Intermediate Hamiltonians for a harmonic trap with a Gaussian dimple

In the continuum in three dimensions, H = −½∇² + V(r) (ħ = 1, unit mass), with V(r) = r²/2 − 5e^(−0.5r²). Bound the lowest level E with ℓ = 0 and with ℓ = 1, by splitting off a solvable harmonic Hamiltonian H₀ and projecting the rest on N functions. Errors, in brackets, are relative to the kinetic energy.

Bounds are rounded outwards (lower ones down, upper ones up). Errors come from the printed numbers.

Write H = H₀ + W with W > 0. By Cauchy–Schwarz, W ≥ Σ|i⟩(B⁻¹)ᵢⱼ⟨j| for any N functions, where Bᵢⱼ = ⟨i|1/W|j⟩. Bazley takes H₀'s lowest eigenstates, so the levels are bounded below by those of an N×N matrix, but capped at the first level of H₀ that is left out. Ritz's upper bound uses ⟨i|W|j⟩ in place of B⁻¹. Integrals and eigenvalues are enclosed in interval arithmetic, and errors are measured from the middle of a validated node count's interval. The tables give that matrix's lowest eigenvalue, the cap, and the resulting bounds.

For ℓ = 0, −1.709551 < E < −1.709550, with a kinetic energy near 1.46, and the next level is between 1.68850 and 1.68851, with a kinetic energy near 2.52. The base potential 0.5r² − 5.25 leaves W = 5.25 − 5e^(−0.5r²). H₀'s levels begin −3.75, −7/4 and 1/4, and its first two reduced radial functions are r e^(−r²/2) and (1 − 2r²/3)r e^(−r²/2). In the first, ⟨1/W⟩ ≈ 0.563072, whose inverse 1.77597 replaces ⟨W⟩ = 21/4 − 10√6/9 ≈ 2.52834. For N = 2, with normalized functions, B ≈ [[0.563072, 0.274410], [0.274410, 0.490082]] and B⁻¹ ≈ [[2.44246, −1.36760], [−1.36760, 2.80623]].
N | matrix's lowest | cap | lower | Ritz | lower, next level
1 | −1.974 | −7/4 | −1.98 (19%) | −1.22 (34%) | −1.75 (136%)
2 | −1.933 | 1/4 | −1.94 (16%) | −1.58 (8.9%) | 0.25 (57%)
3 | −1.8091 | 9/4 | −1.810 (6.9%) | −1.674 (2.4%) | 1.47 (8.7%)
4 | −1.7462 | 4.25 | −1.747 (2.6%) | −1.6998 (0.67%) | 1.53 (6.3%)
6 | −1.71388 | 8.25 | −1.7139 (0.30%) | −1.70873 (0.056%) | 1.655 (1.3%)

Lowering the base to 0.5r² − 8.2 makes W more nearly constant, but lowers the caps. In its lowest state, ⟨1/W⟩ ≈ 0.1918995, whose inverse 5.21106 replaces ⟨W⟩ = 8.2 − 10√6/9 ≈ 5.47834. For N = 2, with normalized functions, B ≈ [[0.19189951, 0.037053766], [0.037053766, 0.16701377]] and B⁻¹ ≈ [[5.444288, −1.207873], [−1.207873, 6.255510]].
N | matrix's lowest | cap | lower | Ritz | lower, next level
1 | −1.489 | −4.7 | −4.70 (205%) | −1.22 (34%) | −4.70 (254%)
2 | −1.70340 | −2.7 | −2.70 (68%) | −1.58 (8.9%) | −2.70 (174%)
3 | −1.7215 | −0.7 | −1.722 (0.85%) | −1.674 (2.4%) | −0.70 (95%)
4 | −1.71651 | 1.3 | −1.7166 (0.48%) | −1.6998 (0.67%) | 1.30 (15%)
6 | −1.71071 | 5.3 | −1.7108 (0.086%) | −1.70873 (0.056%) | 1.6815 (0.28%)
The cap sets the lower bound on E at N = 1 and 2.
The lowered base gives the better lower bound on E at N = 3, 4 and 6.

For ℓ = 1, 0.22077 < E < 0.22078, with a kinetic energy near 2.18, and the next level is between 3.10586 and 3.10587, with a kinetic energy near 2.89. With the base 0.5r² − 5.25, H₀'s levels begin −2.75, −3/4 and 5/4, and its first two reduced radial functions are r²e^(−r²/2) and (1 − 2r²/5)r²e^(−r²/2). In the first, ⟨1/W⟩ ≈ 0.339018, whose inverse 2.94970 replaces ⟨W⟩ = 21/4 − 20√6/27 ≈ 3.43556. For N = 2, with normalized functions, B ≈ [[0.339018, 0.117016], [0.117016, 0.335851]] and B⁻¹ ≈ [[3.35292, −1.16821], [−1.16821, 3.38453]].
N | matrix's lowest | cap | lower | Ritz | lower, next level
1 | 0.1997 | −3/4 | −0.75 (45%) | 0.69 (22%) | −0.75 (133%)
2 | 0.071 | 5/4 | 0.07 (6.9%) | 0.37 (6.8%) | 1.25 (64%)
3 | 0.1302 | 3.25 | 0.130 (4.2%) | 0.265 (2.0%) | 2.97 (4.7%)
4 | 0.1809 | 5.25 | 0.180 (1.9%) | 0.235 (0.65%) | 2.99 (4.0%)
6 | 0.21495 | 9.25 | 0.2149 (0.27%) | 0.2221 (0.061%) | 3.076 (1.0%)
The cap sets the lower bound on E at N = 1.

Lowering the base to 0.5r² − 8.2 makes W more nearly constant, but lowers the caps. In its lowest state, ⟨1/W⟩ ≈ 0.1616452, whose inverse 6.18639 replaces ⟨W⟩ = 8.2 − 20√6/27 ≈ 6.38556. For N = 2, with normalized functions, B ≈ [[0.1616452, 0.02530637], [0.02530637, 0.1539147]] and B⁻¹ ≈ [[6.34984, −1.04403], [−1.04403, 6.66876]].
N | matrix's lowest | cap | lower | Ritz | lower, next level
1 | 0.486 | −3.7 | −3.70 (180%) | 0.69 (22%) | −3.70 (235%)
2 | 0.2491 | −1.7 | −1.70 (88%) | 0.37 (6.8%) | −1.70 (166%)
3 | 0.21301 | 0.3 | 0.2130 (0.36%) | 0.265 (2.0%) | 0.30 (97%)
4 | 0.21351 | 2.3 | 0.2135 (0.33%) | 0.235 (0.65%) | 2.30 (28%)
6 | 0.21919 | 6.3 | 0.2191 (0.077%) | 0.2221 (0.061%) | 3.0995 (0.22%)
The cap sets the lower bound on E at N = 1 and 2.
The lowered base gives the better lower bound on E at N = 3, 4 and 6.